Choosing N-representability conditions beyond P, Q and G: 6 electrons in 6 orbitals of formyl fluoride with the three bonds at C each 24° out of plane

Formyl fluoride (CHFO, SMILES O=CF), with the three bonds at C each 24° out of plane. Bond lengths in Å: O–C 1.17; C–F 1.34. We keep 6 electrons in 6 localized RHF/6-31G* orbitals, and freeze the other 18. Filled in the mean field: 1 = σ(C–F), 2 = p(F), 3 = π(O–C). Empty: 4 = π*(O–C), 5 = σ*(C–F), 6 = outer p(F). Outer orbitals lie beyond the valence shells.

H = Σ h_pq E_pq + ½ Σ (pq|rs)(E_pq E_rs − δ_qr E_ps), where E_pq = a_p†a_q + b_p†b_q, and a and b annihilate up and down electrons. Our bounds are for this finite model, defined by these rounded integrals, with h_pq = h_qp, (pq|rs) = (qp|rs) = (rs|pq) and all others zero. Repulsion integrals under 12 were replaced by their mean field. All energies are in millihartree.
h11 = −4251, h22 = −3557, h33 = −2475, h44 = −2245, h55 = −2630, h66 = −1598, h12 = 20, h13 = 16, h14 = −64, h15 = 368, h23 = −104, h24 = −155, h26 = 548, h34 = 159, h35 = −32, h36 = −87, h45 = 81, h46 = 163, h56 = 8
(11|11) = 943, (11|22) = 752, (11|33) = 360, (11|44) = 425, (11|55) = 699, (11|66) = 630, (22|22) = 870, (22|33) = 294, (22|44) = 343, (22|55) = 557, (22|66) = 720, (33|33) = 579, (33|44) = 546, (33|55) = 425, (33|66) = 289, (44|44) = 572, (44|55) = 486, (44|66) = 330, (55|55) = 642, (55|66) = 495, (66|66) = 641
(12|12) = 72, (15|15) = 171, (16|16) = 22, (24|24) = 28, (25|25) = 24, (26|26) = 167, (34|34) = 169, (35|35) = 15, (45|45) = 28, (46|46) = 19, (56|56) = 22
(11|14) = 22, (11|15) = −143, (11|23) = 15, (11|24) = 54, (11|26) = −170, (11|34) = −75, (11|35) = 16, (11|36) = 19, (11|45) = −13, (11|46) = −58, (22|14) = 21, (22|15) = −187, (22|24) = 101, (22|26) = −223, (22|34) = −41, (22|36) = 25, (22|46) = −77, (33|15) = 59, (33|24) = −39, (33|34) = 73, (33|46) = 25, (33|56) = −12, (44|15) = 67, (44|24) = −35, (44|26) = −23, (44|46) = 24, (55|15) = −15, (55|23) = 13, (55|24) = 14, (55|26) = −105, (55|34) = −76, (55|46) = −20, (66|14) = 15, (66|15) = −137, (66|24) = 75, (66|26) = −164, (66|34) = −40, (66|36) = 19, (66|46) = −58
(12|16) = −15, (12|25) = −29, (12|45) = −19, (12|56) = 34, (14|15) = −12, (14|45) = 12, (15|24) = −51, (15|26) = 102, (15|34) = −24, (15|46) = 35, (16|25) = 19, (23|34) = −25, (24|26) = −48, (24|46) = −18, (25|56) = −13, (26|46) = 39, (34|36) = 14, (35|45) = −16

How cheaply can we bound the energy E of the lowest singlet to within 1? The variational 2-RDM (two-electron reduced density matrix) lower bound, or bootstrap, is a semidefinite program. Its unknowns are the one- and two-body moments (expectation values), and it minimizes ⟨H⟩ under conditions that the true state meets. The moments that it finds, the minimizer, need not be those of any state. They can be taken real, and averaged over spin rotations. We start with the sum rules ⟨N⟩ = 6, ⟨E_pq N⟩ = 6⟨E_pq⟩ and ⟨S²⟩ = 0, and with ⟨O†O⟩ ≥ 0 for every O that removes two electrons (the P condition), adds two (Q) or moves one (G). At each step we try further conditions, going on to larger ones, up to a limit, if none gains much. We shortlist them by their results, and from that list keep the cheapest that meets the target, or else the cheapest that gains at least half as much as the best.

For orbital 1, say, α1 = a1†a1, β1 = b1†b1, α1′ = 1 − α1, n1 = E11, m1 = 2 − n1, S1 is its spin, and z1, s1 and d1 project on zero, single and double occupation. A configuration lists the number of electrons in each orbital. The upper bound comes from a truncated configuration-interaction (CI) trial state, here multireference CISD (up to two electrons moved from 222000 or 220200), at −12765.40. Its main configurations, with their weights rounded down, are 222000 94.7%, 220200 3.6%, 022020 0.38%, 112011 0.27%, 202002 0.21%, 112110 0.19%. We build several such states with the help of full CI, which is affordable here, and pick one with a small error. Full CI also guides the search, by showing how much is left to gain. Numbers are computed in floating point unless they are called proved. Proved bounds are rounded outwards. Unproved energies and gains can be off by 1 in their last digit, as we round them so that they add up. Working uses the printed numbers, an expectation value given without working uses the unrounded moments, and a 0 may be a small number rounded.

Step 1. P, Q and G give −12768.66, which leaves a gap of 3.26. We show a few of the moments, rounded, in units of 10⁻⁴. We mostly pick ones that differ a lot from the trial state's, or that a test below depends on.
moment | meaning | trial state | minimizer
d6 | outer p(F) doubly occupied | 23 | 33
m1m3 | holes in σ(C–F) times holes in π(O–C) | 12 | 146
m1n6 | holes in σ(C–F) times electrons in outer p(F) | 30 | 89
m2n6 | holes in p(F) times electrons in outer p(F) | 136 | 169
m3n5 | holes in π(O–C) times electrons in σ*(C–F) | 20 | 149
S1·S6 | spin correlation of σ(C–F) and outer p(F) | 6 | 18
E62² | a pair from p(F) to outer p(F) | −942 | −1106
Against the trial state, the minimizer changes the terms of H that move no electrons by +5.2. Among the others, it saves most on moving a pair from p(F) to outer p(F) (−2.7), then two electrons from σ(C–F) and p(F) to π*(O–C) and σ*(C–F) (−1.7), then a pair from σ(C–F) to σ*(C–F) (−1.5).
With K = n4 + n5 + n6 electrons excited, ⟨K(K − 1)⟩/⟨K⟩ would be 1 for double excitations alone. It is 1.02 in the trial state and 1.37 in the minimizer, whose excitations come in larger bunches.

Erdahl's T1 condition is ⟨O†O + OO†⟩ ≥ 0 for any sum O of products of three annihilators. The three-body terms cancel. T2 is like T1, but for products of a creator followed by two annihilators. The negative eigenvalues of the whole T1 matrix, over spin orbitals, add up to −792 in those units, with most weight on products of the orbitals 345 (16%), 126 (15%), 346 (6%) and 125 (6%). Those of T2 add up to −3180, led by 1†34 (5%), 5†26 (4%), 5†16 (3%) and 2†34 (3%).

To find the numbered tests, we scan thousands of simple inequalities at the minimizer, and pick a few that it breaks, favouring short ones with a large estimated gain. For contrast, we sometimes add one that it meets.

(1) An odd number of electrons in σ(C–F), p(F) and outer p(F) leaves a net spin. With Y = m1 + m2 − n6 − 1 and T = S1 − S2 − S6, Y + 2Tz is odd, so its square is at least 1, and averaging over rotations gives 3Y² + 4T² ≥ 3.
⟨Y²⟩ = ⟨1 − m1 − m2 + 3 n6 + 2 z1 + 2 z2 + 2 d6 + 2 m1m2 − 2 m1n6 − 2 m2n6⟩ = 10000 − 161 − 154 + 3(98) + 2(50) + 2(46) + 2(33) + 2(60) − 2(89) − 2(169) = 9841
⟨T²⟩ = ⟨¾ s1 + ¾ s2 + ¾ s6 − 2 S1·S2 − 2 S1·S6 + 2 S2·S6⟩ = ¾(61) + ¾(62) + ¾(33) − 2(−11) − 2(18) + 2(−17) = 69
⟨3Y² + 4T² − 3⟩ = 3(9841) + 4(69) − 30000 = −201, which is impossible. The trial state gives 183. Mixing in 201/384 ≈ 52% of the trial state would repair it, so alone it can close at most that much of the gap.

(2) This tests the spins and occupations of σ(C–F), p(F) and outer p(F) with the T1 operators u = a1a2b6 and v = b1a2a6, writing (u,v) for ⟨u†v + vu†⟩.
(u,u) = ⟨α1α2β6 + α1′α2′β6′⟩ = ⟨½ n6 + ¼ m1m2 − ¼ m1n6 − ¼ m2n6 + ⅓ S1·S2 − ⅓ S1·S6 − ⅓ S2·S6⟩ = ½(98) + ¼(60) − ¼(89) − ¼(169) + ⅓(−11) − ⅓(18) − ⅓(−17) = −4.5, which is already impossible
(v,v) = ⟨β1α2α6 + β1′α2′α6′⟩ = ⟨½ n6 + ¼ m1m2 − ¼ m1n6 − ¼ m2n6 − ⅓ S1·S2 − ⅓ S1·S6 + ⅓ S2·S6⟩ = ½(98) + ¼(60) − ¼(89) − ¼(169) − ⅓(−11) − ⅓(18) + ⅓(−17) = −8.5, which is already impossible
(u,v) = ⟨−a1†b6†b1a6⟩ = ⟨⅔ S1·S6⟩ = ⅔(18) = 12
For O = u − v, (O,O) = −4.5 + (−8.5) − 2(12) = −37, which is impossible. The trial state gives 15.3.

(3) The spin of σ(C–F) can couple to outer p(F) only while that holds one electron, and S1·S6 is −¾ in a singlet and ¼ in a triplet. So S1·S6 ≤ ¼ s6.
⟨¼ s6 − S1·S6⟩ = ¼(33) − 18 = −9.75, which is impossible. The trial state gives 4.2.

(4) An orbital that is empty or doubly occupied acts as a spin ½ (Anderson's pseudospin), which adding a pair flips. W = ¼[(n5 − 1)(n6 − 1) + (E56² + E65²)] is a product of the pseudospins of σ*(C–F) and outer p(F). It is ¼ or −¾ if neither is singly occupied, and otherwise 0. So W ≤ ¼(1 − s5).
⟨¼(1 − s5) − W⟩ = ⟨¼ n6 + ½ d5 − ¼ n5n6 − ½ E65²⟩ = ¼(98) + ½(53) − ¼(109) − ½(22) = 12.75, so it holds. The trial state gives 26.

T2′ extends T2 by letting each of its two squares add its own single annihilators, on any of the same orbitals, to O. Braces limit O to some orbitals. Three sets in braces give the orbitals for each of O's three factors. Doublet or quartet limits O to that spin. We can ask that a few orbitals have a positive reduced density matrix, with only the electron numbers and spins that the other orbitals can complete. Its higher moments are new unknowns, shared with any other condition on those orbitals.
A condition's cost is its number of Lagrange multipliers: one for an equation or inequality, and r(r + 1)/2 for each spin block with r rows, which makes 2034 for P, Q and G. Its least eigenvalue is that of its matrix at the current minimizer, in the moments' units, with a row for each distinct product of operators. Its gain is the rise in the bound when we add it and solve again. A density matrix has a row for each allowed state. Higher moments are chosen to make the least eigenvalue as large as possible, even where kept conditions share them.
To search for good orbitals for a type of condition, we estimate the gains of many choices, solve with up to three of the most promising, and list the best. Other candidates may just take the orbitals of a numbered test. In all we solve with 16 conditions, and list 10.
condition | cost | least eigenvalue | gain
(1) alone | 1 | – | 0.12
(2) with any coefficients | 3 | −18 | 0.23
density matrix of {1,6} | 15 | −4.7 | 0.10
(3) for every choice of orbitals | 30 | – | 0.10
quartet T2 on {1,3,4} | 45 | −15 | 0.22
T1 on {2}{1,4}{5,6} | 46 | −19 | 0.32
(2) for every choice of orbitals | 60 | – | 0.21
density matrix of {1,2,6} | 105 | −1.2 | 0.32
T2′ on {5,6}†{6}{1,2} | 146 | −14 | 0.22
T2 on {1,5}†{2,4}{3,6} | 172 | −16 | 0.45
We keep (2) with any coefficients, and the gap falls to 3.03.

Step 2.
moment | meaning | trial state | minimizer
m1m3 | holes in σ(C–F) times holes in π(O–C) | 12 | 104
m3n5 | holes in π(O–C) times electrons in σ*(C–F) | 20 | 116
m3n6 | holes in π(O–C) times electrons in outer p(F) | 10 | 64
n5n6 | electrons in σ*(C–F) times electrons in outer p(F) | 29 | 84
E62² | a pair from p(F) to outer p(F) | −942 | −1075
⟨K(K − 1)⟩/⟨K⟩ is 1.30, against 1.02 in the trial state.

The negative eigenvalues of T1 add up to −622, led by 345 (13%), 126 (11%), 346 (8%) and 125 (6%). Those of T2 add up to −2427, led by 1†34 (4%), 2†34 (4%), 5†26 (3%) and 3†34 (3%).

(5) An odd number of electrons in π(O–C), π*(O–C) and outer p(F) leaves a net spin. With Y = m3 − n4 − n6 + 1 and T = S3 + S4 + S6, Y + 2Tz is odd, so 3Y² + 4T² ≥ 3.
⟨Y²⟩ = ⟨1 + 3 m3 − n4 − n6 + 2 z3 + 2 d4 + 2 d6 − 2 m3n4 − 2 m3n6 + 2 n4n6⟩ = 9909
⟨T²⟩ = ⟨¾ s3 + ¾ s4 + ¾ s6 + 2 S3·S4 + 2 S3·S6 + 2 S4·S6⟩ = 48
⟨3Y² + 4T² − 3⟩ = 3(9909) + 4(48) − 30000 = −81, which is impossible. The trial state gives 46. So alone it can close at most 81/127 ≈ 64% of the gap.

(6) This tests the amplitude for moving an electron from π*(O–C) to σ*(C–F) with the T2 operators u = b6†a1a5, v = b5†a1a6 and w = b6†a1a4.
(u,u) = ⟨α1α5β6′ + α1′α5′β6⟩ = ⟨½ n5 − ¼ m1n5 + ¼ m1n6 − ¼ n5n6 + ⅓ S1·S5 + ⅓ S1·S6 + ⅓ S5·S6⟩ = ½(170) − ¼(260) + ¼(61) − ¼(84) + ⅓(−43) + ⅓(6) + ⅓(−9) ≈ −1.1, which is already impossible
(v,v) = ⟨α1β5′α6 + α1′β5α6′⟩ = ⟨½ n6 + ¼ m1n5 − ¼ m1n6 − ¼ n5n6 + ⅓ S1·S5 + ⅓ S1·S6 + ⅓ S5·S6⟩ = ½(96) + ¼(260) − ¼(61) − ¼(84) + ⅓(−43) + ⅓(6) + ⅓(−9) ≈ 61
(w,w) = ⟨α1α4β6′ + α1′α4′β6⟩ = ⟨½ n4 − ¼ m1n4 + ¼ m1n6 − ¼ n4n6 + ⅓ S1·S4 + ⅓ S1·S6 + ⅓ S4·S6⟩ = ½(837) − ¼(103) + ¼(61) − ¼(49) + ⅓(3) + ⅓(6) + ⅓(−5) ≈ 397
(u,v) = ⟨−a6†b6†b5a5⟩ = ⟨−½ E65²⟩ = −½(26) = −13
(u,w) = ⟨a5†a4 − a5†a4α1′ − a5†a4β6⟩ = ⟨½ E54 − ⅙ E54m1 − ⅓ E54n6 − ⅙ E51E14 − ⅙ E64E56⟩ = ½(−75) − ⅙(−22) − ⅓(7) − ⅙(−9) − ⅙(−12) ≈ −33
(v,w) = ⟨−a6†b6†b5a4⟩ = ⟨−½ E64E65⟩ = −½(−4) = 2
For O = 11u + 2v + w, (O,O) = 121(−1.1) + 4(61) + 397 + 44(−13) + 22(−33) + 4(2) ≈ −782, which is impossible. The trial state gives 213. So alone it can close at most 782/995 ≈ 79% of the gap.

We solve with 34 conditions, and list 12. From a long list like this one we also drop some at random, but never the best of all.
condition | cost | least eigenvalue | gain
(6) alone | 1 | – | 0.05
(5) alone | 1 | – | 0.03
(6) with any coefficients | 6 | −6.1 | 0.05
T1 on {3,4,6} | 37 | −3.3 | 0.04
T1 on {6}{1,5}{2,4} | 46 | −7.8 | 0.32
T2 on {1,5}†{6}{2,4} | 46 | −6.6 | 0.09
density matrix of {3,4,6} | 105 | −0.34 | 0.07
T2 on {1,5}†{2,4}{3,6} | 172 | −8.4 | 0.22
density matrices of {1,3,4}, {1,4,5}, {2,3,4} and {2,4,6} | 420 | −1.3 | 0.52
T1 on {1,2,4,5,6} | 875 | −12 | 1.01
T2 on {1,2,4,5,6}†{2,4}{3,6} | 1030 | −11 | 0.41
T2′ on {1,3,5}†{2,4}{3,4,6} | 1155 | −13 | 0.42
We keep the density matrices of {1,3,4}, {1,4,5}, {2,3,4} and {2,4,6}, and the gap falls to 2.51.

Step 3.
moment | meaning | trial state | minimizer
m1m3 | holes in σ(C–F) times holes in π(O–C) | 12 | 54
m1n6 | holes in σ(C–F) times electrons in outer p(F) | 30 | 59
m3n5 | holes in π(O–C) times electrons in σ*(C–F) | 20 | 68
n5n6 | electrons in σ*(C–F) times electrons in outer p(F) | 29 | 72
E62² | a pair from p(F) to outer p(F) | −942 | −1039

The negative eigenvalues of T1 add up to −353, led by 345 (17%), 126 (16%), 346 (8%) and 125 (7%). Those of T2 add up to −1315, led by 5†26 (6%), 1†34 (5%), 2†34 (3%) and 5†16 (3%).

(7) This tests the amplitude for moving an electron from π*(O–C) to outer p(F) with the T1 operators u = b1a2a6, v = a1a2b6 and w = b1a2a4.
(u,u) = ⟨β1α2α6 + β1′α2′α6′⟩ = ⟨½ n6 + ¼ m1m2 − ¼ m1n6 − ¼ m2n6 − ⅓ S1·S2 − ⅓ S1·S6 + ⅓ S2·S6⟩ = ½(94) + ¼(63) − ¼(59) − ¼(156) − ⅓(−9) − ⅓(8) + ⅓(−19) = 3
(v,v) = ⟨α1α2β6 + α1′α2′β6′⟩ = ⟨½ n6 + ¼ m1m2 − ¼ m1n6 − ¼ m2n6 + ⅓ S1·S2 − ⅓ S1·S6 − ⅓ S2·S6⟩ = ½(94) + ¼(63) − ¼(59) − ¼(156) + ⅓(−9) − ⅓(8) − ⅓(−19) ≈ 9.7
(w,w) = ⟨β1α2α4 + β1′α2′α4′⟩ = ⟨½ n4 + ¼ m1m2 − ¼ m1n4 − ¼ m2n4 − ⅓ S1·S2 − ⅓ S1·S4 + ⅓ S2·S4⟩ = ½(849) + ¼(63) − ¼(61) − ¼(108) − ⅓(−9) − ⅓(0) + ⅓(−20) ≈ 394
(u,v) = ⟨−a1†b6†b1a6⟩ = ⟨⅔ S1·S6⟩ = ⅔(8) ≈ 5.3
(u,w) = ⟨a6†a4 − a6†a4β1′ − a6†a4α2′⟩ = ⟨½ E64 − ⅓ E64m1 − ⅙ E64m2 + ⅙ E61E14 − ⅙ E62E24⟩ = ½(−18) − ⅓(−40) − ⅙(−83) + ⅙(−8) − ⅙(−81) ≈ 30
(v,w) = ⟨−a1†b6†b1a4⟩ = ⟨⅙ E64m1 − ⅓ E61E14⟩ = ⅙(−40) − ⅓(−8) = −4
For O = 17u − 8v − w, (O,O) = 289(3) + 64(9.7) + 394 − 272(5.3) − 34(30) + 16(−4) ≈ −644, which is impossible. The trial state gives 1730.

(8) This tests the amplitude for moving two electrons from σ(C–F) and σ*(C–F) to p(F) and outer p(F) with the T2 operators u = b5†a2a6, v = b6†a1a6, w = b1†a2a6 and x = b4†a1a6.
(u,u) = ⟨α2β5′α6 + α2′β5α6′⟩ = ⟨½ n6 + ¼ m2n5 − ¼ m2n6 − ¼ n5n6 + ⅓ S2·S5 + ⅓ S2·S6 + ⅓ S5·S6⟩ = 3
(v,v) = ⟨α1α6β6′ + α1′α6′β6⟩ = ⟨½ n6 − d6 + ⅔ S1·S6⟩ = 23
(w,w) = ⟨β1′α2α6 + β1α2′α6′⟩ = ⟨½ m2 − ¼ m1m2 + ¼ m1n6 − ¼ m2n6 + ⅓ S1·S2 + ⅓ S1·S6 + ⅓ S2·S6⟩ = 29
(x,x) = ⟨α1β4′α6 + α1′β4α6′⟩ = ⟨½ n6 + ¼ m1n4 − ¼ m1n6 − ¼ n4n6 + ⅓ S1·S4 + ⅓ S1·S6 + ⅓ S4·S6⟩ = 40
(u,v) = ⟨−a2†b6†b5a1⟩ = ⟨−⅓ E21E65 − ⅙ E61E25⟩ = 10
(u,w) = ⟨b5†b1α2′ − b5†b1α6⟩ = ⟨⅓ E51m2 − ⅓ E51n6 − ⅙ E52E21 − ⅙ E61E56⟩ = −8
(u,x) = ⟨−a1†b5†b4a2⟩ = ⟨−⅓ E12E54 − ⅙ E52E14⟩ = −7
(v,w) = ⟨−a2†b6†b1a1⟩ = ⟨−½ E21E61⟩ = 1
(v,x) = ⟨b6†b4α1′ − b6†b4α6⟩ = ⟨−½ E64n6 + ⅓ E64m1 − ⅙ E61E14⟩ = −2
(w,x) = ⟨−a2†b4†b1a1⟩ = ⟨−½ E21E41⟩ = 0
For O = 8u − 3v + 2w + x, (O,O) = 64(3) + 9(23) + 4(29) + 40 − 48(10) + 32(−8) + 16(−7) − 12(1) − 6(−2) + 4(0) = −293, which is impossible. The trial state gives 420.

We solve with 13 conditions, and list 8.
condition | cost | least eigenvalue | gain
(8) with any coefficients | 10 | −4.0 | 0.04
T2 on {1,4,5,6}†{6}{1,2} | 172 | −4.4 | 0.06
T1 on {1,2,4,6} | 220 | −4.6 | 0.14
quartet T2 on {1,2,5,6} | 300 | −5.4 | 0.12
density matrices of {1,2,3}, {1,5,6}, {2,5,6} and {3,4,6} | 420 | −0.74 | 0.27
T1 on {1,5}{3,5,6}{2,3,4,5} | 735 | −9.8 | 0.62
T2′ on {1,5,6}†{4,6}{1,2,6} | 1066 | −9.3 | 0.30
T2 on {1,4,5,6}†{2,6}{1,4,6} | 1200 | −10 | 0.40
We keep T1 on {1,5}{3,5,6}{2,3,4,5}, and the gap falls to 1.89.

Step 4. The unit is now 10⁻⁵.
moment | meaning | trial state | minimizer
m1n5 | holes in σ(C–F) times electrons in σ*(C–F) | 2174 | 2433
m2m3 | holes in p(F) times holes in π(O–C) | 161 | 379
m2n4 | holes in p(F) times electrons in π*(O–C) | 751 | 1060
m2n5 | holes in p(F) times electrons in σ*(C–F) | 562 | 785
E51² | a pair from σ(C–F) to σ*(C–F) | −12586 | −13171
Against the trial state, the minimizer changes the terms of H that move no electrons by +4.46. Among the others, it saves most on moving a pair from σ(C–F) to σ*(C–F) (−1.00), then a pair from p(F) to outer p(F) (−0.97), then an electron from σ(C–F) to σ*(C–F) (−0.74).

The negative eigenvalues of T1 add up to −1143, led by 346 (10%), 125 (9%), 256 (7%) and 345 (7%). Those of T2 add up to −5726, led by 2†34 (4%), 4†15 (3%), 5†26 (3%) and 3†34 (3%).

(9) This tests the amplitude for moving an electron from π*(O–C) to σ*(C–F) with the T1 operators u = a1b2a5, v = a1b1a6 and w = a1b2a4.
(u,u) = ⟨α1β2α5 + α1′β2′α5′⟩ = ⟨½ n5 + ¼ m1m2 − ¼ m1n5 − ¼ m2n5 − ⅓ S1·S2 + ⅓ S1·S5 − ⅓ S2·S5⟩ = 26
(v,v) = ⟨α1β1α6 + α1′β1′α6′⟩ = ⟨½ n6 + z1 − ½ m1n6⟩ = 737
(w,w) = ⟨α1β2α4 + α1′β2′α4′⟩ = ⟨½ n4 + ¼ m1m2 − ¼ m1n4 − ¼ m2n4 − ⅓ S1·S2 + ⅓ S1·S4 − ⅓ S2·S4⟩ = 4058
(u,v) = ⟨a6†b1†b2a5⟩ = ⟨⅓ E12E65 + ⅙ E62E15⟩ = −115
(u,w) = ⟨a5†a4 − a5†a4α1′ − a5†a4β2′⟩ = ⟨½ E54 − ⅙ E54m1 − ⅓ E54m2 − ⅙ E51E14 + ⅙ E52E24⟩ = −289
(v,w) = ⟨a6†b1†b2a4⟩ = ⟨⅓ E12E64 + ⅙ E62E14⟩ = 14
For O = 14u + 2v + w, (O,O) = 196(26) + 4(737) + 4058 + 56(−115) + 28(−289) + 4(14) = −2374, which is impossible. The trial state gives 1454. So alone it can close at most 2374/3828 ≈ 62% of the gap.

We solve with 17 conditions, and list 10.
condition | cost | least eigenvalue | gain
(9) alone | 1 | – | 0.02
T1 on {2,3,4,6} | 220 | −27 | 0.04
quartet T2 on {2,3,4,6} | 300 | −34 | 0.05
density matrices of {1,2,3}, {1,2,4}, {1,2,5} and {3,4,6} | 420 | −0.87 | 0.04
T1 on {2,5,6}{1,2,4,5}{1,4,5,6} | 796 | −40 | 0.23
T2′ on {3,4,5,6}†{1,2}{5,6} | 1126 | −20 | 0.03
density matrices of {1,2,4,5} and {1,2,5,6} | 1720 | −1.3 | 0.46
all of T1 | 2695 | −72 | 0.64
quartet T2 on {1,2,4,5,6}†{1,3,4,5,6}{2,3,4,5,6} | 2850 | −61 | 0.55
T2′ on {4,5,6}†{1,2,5}{2,4,5,6} | 2863 | −34 | 0.11
We keep the density matrices of {1,2,4,5} and {1,2,5,6}, and the gap falls to 1.43.

Step 5. The unit is now 10⁻⁴.
moment | meaning | trial state | minimizer
m2 | holes in p(F) | 131 | 145
n5 | electrons in σ*(C–F) | 143 | 158
m2n4 | holes in p(F) times electrons in π*(O–C) | 75 | 101
E51² | a pair from σ(C–F) to σ*(C–F) | −1259 | −1305
E51E62 | electrons from σ(C–F) to σ*(C–F) and from p(F) to outer p(F) | −1030 | −1063

The negative eigenvalues of T1 add up to −64, led by 236 (10%), 134 (8%), 345 (8%) and 346 (7%). Those of T2 add up to −295, led by 3†34 (5%), 3†35 (4%), 3†13 (4%) and 4†34 (3%).

We solve with 4 conditions, and list 3.
condition | cost | least eigenvalue | gain
density matrices of {1,2,3}, {1,3,5}, {1,3,6} and {1,4,6} | 420 | 0.06 | 0.01
all of T1 | 2695 | −4.4 | 0.29
T2 on {2,3,4,5,6}†{2,3,4}{3,4,6} | 2950 | −3.1 | 0.05
We keep all of T1, and the gap falls to 1.14.

Step 6.
moment | meaning | trial state | minimizer
m1 | holes in σ(C–F) | 137 | 149
n5 | electrons in σ*(C–F) | 143 | 156
m2n4 | holes in p(F) times electrons in π*(O–C) | 75 | 95
E51E42 | electrons from σ(C–F) to σ*(C–F) and from p(F) to π*(O–C) | 862 | 929
E51E62 | electrons from σ(C–F) to σ*(C–F) and from p(F) to outer p(F) | −1030 | −1065

The negative eigenvalues of T2 add up to −56, led by 5†15 (7%), 3†34 (7%), 4†34 (5%) and 6†26 (4%).

We solve with 11 conditions, and list 7.
condition | cost | least eigenvalue | gain
quartet T2 on {2,3,4,5} | 300 | −0.05 | 0.00
density matrix of {2,3,4,5} | 860 | −0.01 | 0.03
T2 on {2,3,4,5,6}†{2,3,4}{3,4,6} | 2950 | −0.05 | 0.00
T2′ on {1,2,3,4,5}†{2,4,5}{1,2,3,4,5} | 7705 | −1.3 | 0.01
T2 on {1,2,3,4,5}†{1,2,4,5,6}{2,3,4,5,6} | 17385 | −2.1 | 0.12
T2′ on {1,2,3,4,5}†{2,3,4,5,6}{1,2,3,4,5,6} | 20428 | −5.4 | 0.32
all of T2′ | 30201 | −6.4 | 0.45
The last addition has cut the gain of T2 on {2,3,4,5,6}†{2,3,4}{3,4,6} from 0.05 to 0.00. We keep T2′ on {1,2,3,4,5}†{2,3,4,5,6}{1,2,3,4,5,6}, and the gap falls to 0.82.

These six additions cost 26001, and meet the target. Leaving out each addition in turn would lose 0.00, 0.01, 0.00, 0.02, 0.01 and 0.32. So all of T1, the costliest that the target can spare, could now be dropped, which would save 2695 and leave a gap of 0.83. For comparison, P, Q and G would leave 1.25 with all of T1 at a cost of 2695, or 0.69 with all of T2′ at a cost of 30201.

For the conditions that we kept, the Lagrange multipliers write H as a constant plus terms with nonnegative expectation values (a sum-of-squares certificate, too long to print). Rounding them and the trial state, checking in exact arithmetic and rounding the result outwards proves −12766.22 ≤ E ≤ −12765.39.
Evaluating the certificate in the trial state shows where the remaining gap is, rounded so as to add up: 0.02 in P, 0.17 in G, 0.01 in the density matrices of {1,3,4}, {1,4,5}, {2,3,4} and {2,4,6}, 0.04 in the density matrices of {1,2,4,5} and {1,2,5,6}, 0.04 in all of T1 and 0.54 in T2′ on {1,2,3,4,5}†{2,3,4,5,6}{1,2,3,4,5,6}. The other conditions have under 0.01 each. Full CI gives −12766.03, so 0.63 of the gap is the trial state's own error.